A Peierls distortion of the extended Hubbard model on a chain with triangles and eight sites per cell at n = 7/4

Spin-½ electrons move on an infinite one-dimensional lattice with sites A, B, C, D, E, F, G and L in each cell. Each cell's bonds, with the far end's cell offset in brackets, are of five types:
  α: A–B, B–D, E–F, F–L
  β: A–C, C–D, E–G, G–L
  γ: A–D, E–L
  δ: A–G, D–G, E–C(1), L–C(1)
  ζ: B–C, F–G
Coordination numbers are 4 for A, D, E and L, 3 for B and F, and 5 for C and G.

  H = Σ_bonds [−t T_ij + V n_i n_j] + Σ_sites U d_i,

with T_ij = Σ_σ (c†_iσ c_jσ + h.c.), n_i = n_i↑ + n_i↓ and d_i = n_i↑ n_i↓. Here t = 1, V = 1 and U = 8. There are n = 7/4 electrons per site, or 14 per cell, and e is the ground-state energy per site. A static distortion multiplies t by 1 + u on A–C and C–D, and by 1 − u on E–G and G–L, at an elastic cost Ku² per site, with |u| ≤ 1. For which K does the minimum of Φ = e(u) + Ku² provably lie at u ≠ 0, and where?

Bounds on e, Φ and |u| are rounded outwards (lower ones down, upper ones up), and the limits on K down. Gaps come from the printed numbers.

Lower bounds come from Anderson's argument. In a symmetry-averaged state equivalent terms have equal means, so one cell of H − μ Σ n_i has the same mean as any cluster operator h with the same total coefficient for each type of term. That mean is at least the lowest level of h over all particle numbers, or the sum of these if several clusters share h. The equivalent sites are A ~ D ~ E ~ L, B ~ F and C ~ G. At u ≠ 0 only the symmetries that keep the distortion count, so some types split. The coefficients are optimized on the sites A0 B0 C0 D0 G0 (I) and E0 F0 G0 L0 C1 (II), and then on A0 B0 C0 D0 E0 F0 G0 L0 and E0 F0 G0 L0 A1 B1 C1 D1, there with T_ij and S_i·S_j allowed on further pairs (S_i the spin at i), in 15 s a point. Sites are named by position, so B1 is site B of cell 1. Upper bounds are from matrix-product states of bond dimension up to 56. The gap between the two is given relative to the energy 0.8722 that the undistorted trial state gains over uncorrelated sites, filled at random so as to minimize just the on-site terms. At u = 0 these have energy 12.1250.

At u = 0, with sites numbered from 1 as listed, the coefficients on five sites, at μ = 18.33, round to
  h on I = −1.91(T_12 + T_24)/2 − 1.99(T_13 + T_34)/2 − 1.02 T_14 − 2.03(T_15 + T_45)/2 − 0.95 T_23 + 15.94(d_1 + d_4)/2 + 8.31 d_2 + 3.98 d_3 + 4.08 d_5 + 2.04(n_1 n_2 + n_2 n_4)/2 + 2.05(n_1 n_3 + n_3 n_4)/2 + 1.02 n_1 n_4 + 1.99(n_1 n_5 + n_4 n_5)/2 + 0.98 n_2 n_3 − 36.82(n_1 + n_4)/2 − 18.41 n_2 − 10.21 n_3 − 8.2 n_5.
  h on II = −2.09(T_12 + T_24)/2 − 2.01(T_13 + T_34)/2 − 0.98 T_14 − 1.97(T_15 + T_45)/2 − 1.05 T_23 + 16.06(d_1 + d_4)/2 + 7.69 d_2 + 3.95 d_3 + 3.99 d_5 + 1.96(n_1 n_2 + n_2 n_4)/2 + 1.95(n_1 n_3 + n_3 n_4)/2 + 0.98 n_1 n_4 + 2.01(n_1 n_5 + n_4 n_5)/2 + 1.02 n_2 n_3 − 36.5(n_1 + n_4)/2 − 18.25 n_2 − 10.11 n_3 − 8.14 n_5.
With 0, 1, 2, … electrons the lowest levels are about 0.00, −20.75, −39.32, −53.82, −64.11, −71.20, −76.88, −80.84, −83.474, −83.467, −82.65 on I; 0.00, −20.69, −39.23, −53.49, −63.89, −71.18, −76.82, −80.79, −83.412, −83.420, −82.63 on II. The proved minima give e ≥ [−83.4737 − 83.4199 + 18.33 × 14]/8 = 11.2158. A separate certificate, not shown, has less rounded coefficients, and its own minima over all particle numbers give 11.2166.

At u = 0.5, the coefficients on five sites, at μ = 18.38, round to
  h on I = −2(T_12 + T_24)/2 − 3(T_13 + T_34)/2 − T_14 − 2(T_15 + T_45)/2 − T_23 + 16(d_1 + d_4)/2 + 8 d_2 + 6.68 d_3 + 6.16 d_5 + 2(n_1 n_2 + n_2 n_4)/2 + 2(n_1 n_3 + n_3 n_4)/2 + n_1 n_4 + 2(n_1 n_5 + n_4 n_5)/2 + n_2 n_3 − 36.76(n_1 + n_4)/2 − 18.38 n_2 − 12.79 n_3 − 10.47 n_5.
  h on II = −2(T_12 + T_24)/2 − (T_13 + T_34)/2 − T_14 − T_23 − 2(T_15 + T_45)/2 + 1.32 d_5 + 16(d_1 + d_4)/2 + 8 d_2 + 1.84 d_3 + 2(n_1 n_2 + n_2 n_4)/2 + 2(n_1 n_3 + n_3 n_4)/2 + n_1 n_4 + n_2 n_3 + 2(n_1 n_5 + n_4 n_5)/2 − 5.59 n_5 − 36.76(n_1 + n_4)/2 − 18.38 n_2 − 7.91 n_3.
The levels are about 0.00, −21.15, −40.17, −54.71, −65.96, −74.41, −81.14, −85.87, −89.194, −89.202, −87.96 on I; 0.00, −20.57, −38.97, −53.39, −63.32, −70.16, −75.66, −77.48, −78.562, −78.557, −78.12 on II. The proved minima give e ≥ [−89.2020 − 78.5616 + 18.38 × 14]/8 ≥ 11.1945. A separate certificate with less rounded coefficients gives 11.1955.

The table's other lower bounds, including all those on 8 sites, come from separate certificates that are not shown. Unless stated otherwise, what follows uses the better lower bound in each row.
u | lower bound, 5 sites | lower bound, 8 sites | upper bound | gap
0 | 11.2166 | 11.2205 | 11.2528 | 3.7%
0.1 | 11.2157 | 11.2198 | – | –
0.2 | 11.2131 | 11.2177 | 11.2452 | 3.2%
0.3 | 11.2088 | 11.2142 | 11.2381 | 2.7%
0.4 | 11.2029 | 11.2094 | 11.2291 | 2.3%
0.5 | 11.1955 | 11.2031 | 11.2184 | 1.8%
0.6 | 11.1868 | 11.1954 | 11.2059 | 1.2%
0.8 | 11.1640 | 11.1723 | 11.1760 | 0.42%
1 | 11.1178 | 11.1261 | – | –

The lattice distorts if some trial state has Φ below the lower bound at u = 0:
  u = 0.2: 11.2452 is too high
  u = 0.3: 11.2381 is too high
  u = 0.4: 11.2291 is too high
  u = 0.5: (11.2205 − 11.2184)/0.5² proves it for K < 0.008
  u = 0.6: (11.2205 − 11.2059)/0.6² proves it for K < 0.040
  u = 0.8: (11.2205 − 11.1760)/0.8² proves it for K < 0.069
So u ≠ 0 for every K < 0.069. The bound from five sites would reach K < 0.063. If the trial energy at u = 0 were exact, the limit would be 0.190.

A symmetry reverses u, and e is concave in u since H is linear in it. So between grid points e lies above the chords of the lower bounds. At K = 0.056 the best trial state has Φ ≤ 11.1760 + 0.056 × 0.8² ≤ 11.2119.
range of u | slope of the chord | Φ is at least | verdict
0 to 0.1 | −0.007 | 11.2202 | excluded
0.1 to 0.2 | −0.021 | 11.2199 | excluded
0.2 to 0.3 | −0.035 | 11.2192 | excluded
0.3 to 0.4 | −0.048 | 11.2183 | excluded
0.4 to 0.5 | −0.063 | 11.2171 | excluded
0.5 to 0.6 | −0.077 | 11.2155 | excluded
0.6 to 0.8 | −0.1155 | 11.2081 | possible
0.8 to 1 | −0.231 | 11.1821 | possible
Solving for the crossings, and rounding outwards, leaves 0.68 ≤ |u| ≤ 1.

At K = 0.038, u = 0.8 gives Φ ≤ 11.2004, which leaves 0.73 ≤ |u| ≤ 1. At K = 0.1, u = 0.8 gives Φ ≤ 11.2400, which leaves every u. At K = 0.3, u = 0 gives Φ ≤ 11.2528, which leaves |u| ≤ 0.38.